Young-diagram inequalities for the SU(5) cross-coupled ladder

For each n ∈ ℤ, the sites aₙ and bₙ have five states (colours), P swaps two sites, and

H = Σₙ [P(aₙ, aₙ₊₁) + P(bₙ, bₙ₊₁) + P(aₙ, bₙ) + P(aₙ, bₙ₊₁) + P(bₙ, aₙ₊₁)].

Bound the ground-state energy per cell, e, in exact rationals.

Bounds are rounded outwards (lower ones down, upper ones up). The gap and percentages come from the printed bounds.

Averaged over n, let x = ⟨P(aₙ, aₙ₊₁) + P(bₙ, bₙ₊₁)⟩/2, y = ⟨P(aₙ, bₙ)⟩ and z = ⟨P(aₙ, bₙ₊₁) + P(bₙ, aₙ₊₁)⟩/2, so that e = 2x + y + 2z. A block here is two groups of sites, with one coupling inside each and one between them. The sum P(A) of all swaps in a group equals Σ(column − row) over the boxes of its Young diagram, which has at most five rows and is written by row lengths. The swaps across are P(A; B) = P(A ∪ B) − P(A) − P(B), and α⊗β → γ gives the diagrams of A, B and A ∪ B. A block's lowest level, averaged over its images under the lattice's symmetries, is a linear inequality on the means, and a linear program combines these.

Single bonds give x ≥ −1, y ≥ −1 and z ≥ −1, so e ≥ −2 − 1 − 2 = −5. Such blocks of three, four or five gain nothing in x, y and z alone.

Blocks of six sites:
- P(a₁, b₁, a₃, b₃; a₂, b₂) is least for [211]⊗[11] → [21111], at −9 + 2 + 1 = −6, so x + z ≥ −3/2 (the last optimum had −2).
Then e = 2(x + z) + y ≥ −3 − 1 = −4. An optimal point is x = −2/3, y = −1, z = −5/6.

All two-group blocks of up to six among seven consecutive sites (ordered a₁, b₁, a₂, …), with 7 unknowns, stay at −4.

From above, take products of antisymmetrized blocks. A swap is −1 inside one, and between blocks its mean is the chance of equal colours. Periods of 1, 2, 3, 4 and 5 cells were searched.
- Single sites, repeated every two cells: give colour 1 to a₁, colour 2 to b₁, colour 3 to a₂ and colour 4 to b₂. Then x = 0, y = 0 and z = 0, so e ≤ 0.
- Pairs, repeated every two cells: antisymmetrize a₁b₁ in colours {1, 2} and a₂b₂ in colours {3, 4}. Then x = 0, y = −1 and z = 0, so e ≤ −1.
- Up to five sites, repeated every five cells: antisymmetrize a₁b₁a₂b₂a₃ in a singlet and b₃a₄b₄a₅b₅ in a singlet. Then x = (−6×1 + 4×1/5)/10 = −13/25, y = (−4×1 + 1/5)/5 = −19/25 and z = (−6×1 + 4×1/5)/10 = −13/25, so e ≤ −71/25 = −2.84.

Numerically, weighted clusters of 7 sites certify e ≥ −3.825 (0.2 s), and a matrix-product state of bond dimension 32 certifies e ≤ −3.171 (28 s). The gap between the rational bounds −4 and −71/25 is 1.16, about 28% of the best upper bound's depth below the infinite-temperature energy of 1.

The matrix-product state has x = −0.543, y = −0.996 and z = −0.545 (uncertified).

With coupling J on the z bonds, e = 2x + y + 2Jz. Other blocks then matter too:
- 2P(b₁, a₂; a₁) − P(b₁, a₂) is least for [11]⊗[1] → [111], at 2(−3 + 1) − (−1) = −3, tied with [2]⊗[1] → [21], so 2x + 2y − z ≥ −3.
- P(a₁, b₁, a₃, b₃; a₂, b₂) − P(a₂, b₂) is least for [1111]⊗[2] → [21111], at (−9 + 6 − 1) − 1 = −5, tied with [211]⊗[11] → [21111], [211]⊗[2] → [2211] and [22]⊗[2] → [222], so 4x − y + 4z ≥ −5.
- 2P(a₁, a₂; b₁) − P(a₁, a₂) is least for [11]⊗[1] → [111], at 2(−3 + 1) − (−1) = −3, tied with [2]⊗[1] → [21], so −x + 2y + 2z ≥ −3.

J | optimal x, y, z | e ≥
0 to 1/10 | −1, −5/7, −3/7 | −19/7 − (6/7)J
1/10 to 1 | −5/6, −1, −2/3 | −8/3 − (4/3)J
1 to 16/7 | −2/3, −1, −5/6 | −7/3 − (5/3)J
16/7 to 4 | −3/7, −5/7, −1 | −11/7 − 2J